A Peierls distortion of the Kondo lattice model on the square lattice at n = 1

Spin-½ electrons move on an infinite two-dimensional lattice. Each site i also has a localized spin ½, labelled i′. The bond vectors, in the lattice basis, are (1,0), (0,1). Each site has four bonds.

  H = −Σ_bonds t T_ij + Σ_sites J_K S_i·S_i′,

with T_ij = Σ_σ (c†_iσ c_jσ + h.c.) and S_i the spin at i. Here t = 1 and J_K = −2. There is n = 1 electron per site, and e is the ground-state energy per site. A static distortion multiplies t by 1 + u on (1,0), and by 1 − u on (0,1), at an elastic cost Ku² per site, with |u| ≤ 1. For which K does the minimum of Φ = e(u) + Ku² provably lie at u ≠ 0, and where?

Bounds on e, Φ and |u| are rounded outwards (lower ones down, upper ones up), and the limits on K down. Gaps come from the printed numbers.

Lower bounds come from Anderson's argument. In a symmetry-averaged state equivalent terms have equal means, so one cell of H has the same mean as any cluster operator h with the same total coefficient for each type of term. That mean is at least the lowest level of h over all particle numbers. At u ≠ 0 only the symmetries that keep the distortion count, so some types split. The coefficients are optimized on the sites 00 01 10, and then on 01 10 11 12 21, there with T_ij and S_i·S_j allowed on further pairs, in 2 s a point. Sites are named by position, so 10 is the site at (1,0). Upper bounds are from mean-field states or strips in matrix-product states of bond dimension up to 64. The gap between the two is given relative to the energy 1.260 that the undistorted trial state gains over uncorrelated sites, filled at random so as to minimize just the on-site terms. At u = 0 these have energy −0.500.

At u = 0, with sites numbered from 1 as listed, the coefficients on three sites round to
  h = −2(T_12 + T_13)/2 − 2 S_1·S_1′.
With 0, 1, 2, … electrons the lowest levels are about 0.00, −1.69, −2.926, −2.926, −2.926, −1.69, 0.00. The proved minimum gives e ≥ −2.9256 ≥ −2.926.

At u = 0.5, the coefficients on three sites round to
  h = −1.5 T_13 − 0.5 T_12 − 2 S_1·S_1′.
The levels are about 0.00, −1.85, −3.252, −3.252, −3.252, −1.85, 0.00. The proved minimum gives e ≥ −3.2518 ≥ −3.252.

The table's other lower bounds, including all those on 5 sites, come from separate certificates that are not shown. Unless stated otherwise, what follows uses the better lower bound in each row.
u | lower bound, 3 sites | lower bound, 5 sites | upper bound | gap
0 | −2.926 | −2.124 | −1.760 | 29%
0.1 | −2.940 | −2.134 | – | –
0.2 | −2.981 | −2.162 | −1.822 | 27%
0.3 | −3.048 | −2.209 | −1.888 | 25%
0.4 | −3.139 | −2.272 | −1.969 | 24%
0.5 | −3.252 | −2.351 | −2.061 | 23%
0.6 | −3.386 | −2.444 | −2.162 | 22%
0.8 | −3.703 | −2.666 | −2.402 | 21%
1 | −4.075 | −2.926 | – | –

The lattice distorts if some trial state has Φ below the lower bound at u = 0:
  u = 0.2: −1.822 is too high
  u = 0.3: −1.888 is too high
  u = 0.4: −1.969 is too high
  u = 0.5: −2.061 is too high
  u = 0.6: (−2.124 + 2.162)/0.6² proves it for K < 0.105
  u = 0.8: (−2.124 + 2.402)/0.8² proves it for K < 0.434
So u ≠ 0 for every K < 0.434. The bound from three sites would prove nothing. If the trial energy at u = 0 were exact, the limit would be 1.550.

A symmetry reverses u, and e is concave in u since H is linear in it. So between grid points e lies above the chords of the lower bounds. At K = 0.35 the best trial state has Φ ≤ −2.402 + 0.35 × 0.8² ≤ −2.178.
range of u | slope of the chord | Φ is at least | verdict
0 to 0.1 | −0.1 | −2.131 | excluded
0.1 to 0.2 | −0.28 | −2.148 | excluded
0.2 to 0.3 | −0.47 | −2.1775 | excluded
0.3 to 0.4 | −0.63 | −2.216 | possible
0.4 to 0.5 | −0.79 | −2.264 | possible
0.5 to 0.6 | −0.93 | −2.318 | possible
0.6 to 0.8 | −1.11 | −2.442 | possible
0.8 to 1 | −1.3 | −2.576 | possible
Solving for the crossings, and rounding outwards, leaves 0.3 ≤ |u| ≤ 1.

At K = 0.24, u = 0.8 gives Φ ≤ −2.248, which leaves 0.42 ≤ |u| ≤ 1. At K = 0.7, u = 0.8 gives Φ ≤ −1.954, which leaves every u. At K = 2, u = 0 gives Φ ≤ −1.760, which leaves |u| ≤ 0.58.